The 5dπ level of BeLi⁶⁺ at R = 1.5 bohr

An electron in ℝ³ has H = −½Δ − 4/r_A − 3/r_B in atomic units, with A and B fixed 1.5 apart. In ξ = (r_A+r_B)/1.5 and η = (r_B−r_A)/1.5, 5dπ has axial angular momentum m = 1, 2 nodes in ξ and one node in η. We enclose the 5dπ eigenvalue E.

Bounds are rounded outwards (lower ones down, upper ones up). Gaps and percentages come from the printed numbers, unless stated otherwise.

At R = 0 the level is the 5d state of charge 7, at −49/50. 4pπ and 5dπ never cross, so at large R they end at −1/2 (n = 4 on A) and −8/25 (n = 5 on A), 5dπ with parabolic numbers n₁ = 2, n₂ = 1.

With E = −(8/9)p², 2r_Ar_B(H−E) splits into
X = −∂(ξ²−1)∂ + 1/(ξ²−1) + p²(ξ²−1) − 10.5ξ on ξ > 1 and Y = −∂(1−η²)∂ + 1/(1−η²) + p²(1−η²) − 1.5η on |η| < 1.
Let α be X's third eigenvalue, and β Y's second. Both grow with p, and they cancel at the p of 5dπ. So any p and λ with α ≥ λ ≥ −β prove E ≥ −(8/9)p², and the reverse inequalities prove the reverse.

For a lower bound take p = 1.05 and λ = −6.65, and put ν = 10.5/2p = 5 and x = 2.1(ξ−1). Expand in Laguerre functions, f = √x e^(−x/2) Σ cₖLₖ⁽¹⁾(x), whose squared norms go as the binomials C(k+1,1). X is the diagonal 4.2(k+1) − ν(ν−1) − 10.5, plus D†D with D = x d/dx + x/2 − 4, minus 1.05/(x+4.2). D†D is a sum of squares that link neighbouring k. The last term is −1/4 plus more squares, since f²x/(x+4.2) is the minimum of (f−d)² + xd²/4.2 over a second series d with coefficients dₖ. Dropping the squares that reach k ≥ 5 can only lower X + 6.65. It leaves a diagonal tail ≥ 1.10 and this form, exact in the proof and rounded here:
−19.9c₀² − 31.4c₁² − 34.5c₂² − 29.2c₃² − 15.5c₄² + (3.5c₀ + 2c₁)² + 2(2.5c₁ + 3c₂)² + 3(1.5c₂ + 4c₃)² + 4(0.5c₃ + 5c₄)² + 0.25(c₀ − d₀)² + 0.5(c₁ − d₁)² + 0.75(c₂ − d₂)² + (c₃ − d₃)² + 1.25(c₄ − d₄)² + 0.1190(d₀ − d₁)² + 0.3571(d₁ − d₂)² + 0.7143(d₂ − d₃)² + 1.190(d₃ − d₄)².
Gaussian elimination, here and below on the exact form, gives the pivots 0.369 (d₀), −7.57 (c₀), 0.939 (d₁), −8.28 (c₁), 1.69 (d₂), 17.4 (c₂), 2.59 (d₃), 2.09 (c₃), 1.87 (d₄), 37.8 (c₄). Each negative one counts an eigenvalue under λ, and with 2 negative pivots, α ≥ −6.65.

On series Σ (2l+1)uₗPₗ⁽¹⁾(η) of associated Legendre functions, Y − 6.65 has the form Σ C(l+1,2)[(2l+1)(l²+l−8.15)uₗ² + 1.5(l+2)(uₗ−uₗ₊₁)² + 1.1025(l+2)(l+3)(uₗ−uₗ₊₂)²/(2l+3)]. Dropping the squares that reach l ≥ 6 leaves a tail ≥ 33.85 and this symmetric 5×5 band matrix:
l | diagonal | to l+1 | to l+2 | pivot
1 | −11.30 | −4.5 | −2.646 | −11.3
2 | −0.3 | −18 | −9.45 | 1.49
3 | 249.4 | −45 | −22.05 | 57.5
4 | 1211 | −90 | – | 747
5 | 3717 | – | – | 3679
With one negative pivot, β ≥ 6.65 and E ≥ −(8/9)(1.05)² ≥ −0.9800.

For an upper bound keep every square, but set the coefficients with k ≥ 5 or l ≥ 6 to zero, which can only raise α and β. At p = 1.045, λ = −6.7 and ν = 1050/209, X + 6.7 gives
−20.09c₀² − 31.81c₁² − 35.18c₂² − 30.18c₃² − 16.83c₄² + (3.524c₀ + 2c₁)² + 2(2.524c₁ + 3c₂)² + 3(1.524c₂ + 4c₃)² + 4(0.5239c₃ + 5c₄)² + 5(−0.4761c₄)² + 0.25(c₀ − d₀)² + 0.5(c₁ − d₁)² + 0.75(c₂ − d₂)² + (c₃ − d₃)² + 1.25(c₄ − d₄)² + 0.1196(d₀ − d₁)² + 0.3589(d₁ − d₂)² + 0.7177(d₂ − d₃)² + 1.196(d₃ − d₄)² + 1.794d₄²,
with pivots 0.370 (d₀), −7.59 (c₀), 0.941 (d₁), −8.38 (c₁), 1.70 (d₂), 17.1 (c₂), 2.60 (d₃), 0.317 (c₃), 3.53 (d₄), −271 (c₄), so α < −6.7. Y − 6.7 gives Σ C(l+1,2)[(2l+1)(l²+l−8.2)uₗ² + 1.5(l+2)(uₗ−uₗ₊₁)² + 1.092025(l+2)(l+3)(uₗ−uₗ₊₂)²/(2l+3)]:
l | diagonal | to l+1 | to l+2 | pivot
1 | −11.48 | −4.5 | −2.621 | −11.5
2 | −1.140 | −18 | −9.360 | 0.624
3 | 247.1 | −45 | −21.84 | −214
4 | 1248 | −90 | – | 1527
5 | 3937 | – | – | 3937
With 2 negative pivots, β < 6.7 and E < −0.9706.

Keeping N Laguerre and L Legendre terms, and tuning p, gives these bounds on E. The spreads are the distances between the two bounds on α, and on β, at the true p.
N | L | α spread | β spread | lower | upper | gap/(−E) | time
0 | 0 | – | – | −1.73 | none | – | 6 ms
4 | 3 | 3 | 0.6 | −1.10 | −0.97 | 13% | 8 ms
5 | 5 | 0.001 | 0.0003 | −0.976247 | −0.976170 | 0.0079% | 8 ms
6 | 7 | 7×10⁻⁵ | 2×10⁻⁸ | −0.9762238 | −0.9762199 | 0.00040% | 8 ms
8 | 7 | 1×10⁻⁶ | 2×10⁻⁸ | −0.976223002 | −0.976222940 | 6.4×10⁻⁶% | 10 ms
The first row, with no squares, solves 12p + 5.25/p − 27.5625/p² = 6.25. With long cuts but one whole group of squares omitted, the bound is −1.53 without D†D (57% too low), −1.068 without 1.5(1−η) (9.4% too low), −1.015 without p²(1−η²) (4.0% too low) and −0.9817 without the differences of the dₖ (0.56% too low).

Uncertified, the eigenfunctions of X and Y for 5dπ have ⟨ξ⟩ = 3.196, ⟨ξ²⟩ = 16.23, ⟨η⟩ = −0.048 and ⟨η²⟩ = 0.424. So ⟨1/r_A⟩ = (4/3)(3.196 − 0.048)/(16.23 − 0.424) = 0.266, ⟨1/r_B⟩ = (4/3)(3.196 + 0.048)/(16.23 − 0.424) = 0.274. Their unrounded values give ⟨−½Δ⟩ = 0.906 and, by the virial theorem, dE/dR = 0.047.

Going through the components of 5d, cuts that reach a gap of 0.01% before rounding give:
level | ξ, η nodes | p | N | L | E
5dσ | 2, 2 | 1.1 | 5 | 6 | [−1.1444, −1.1442]
5dπ | 2, 1 | 1.0 | 5 | 5 | [−0.97625, −0.97617]
5dδ | 2, 0 | 0.99 | 6 | 4 | [−0.87722, −0.87720]
This proves 5dσ < 5dπ < 5dδ.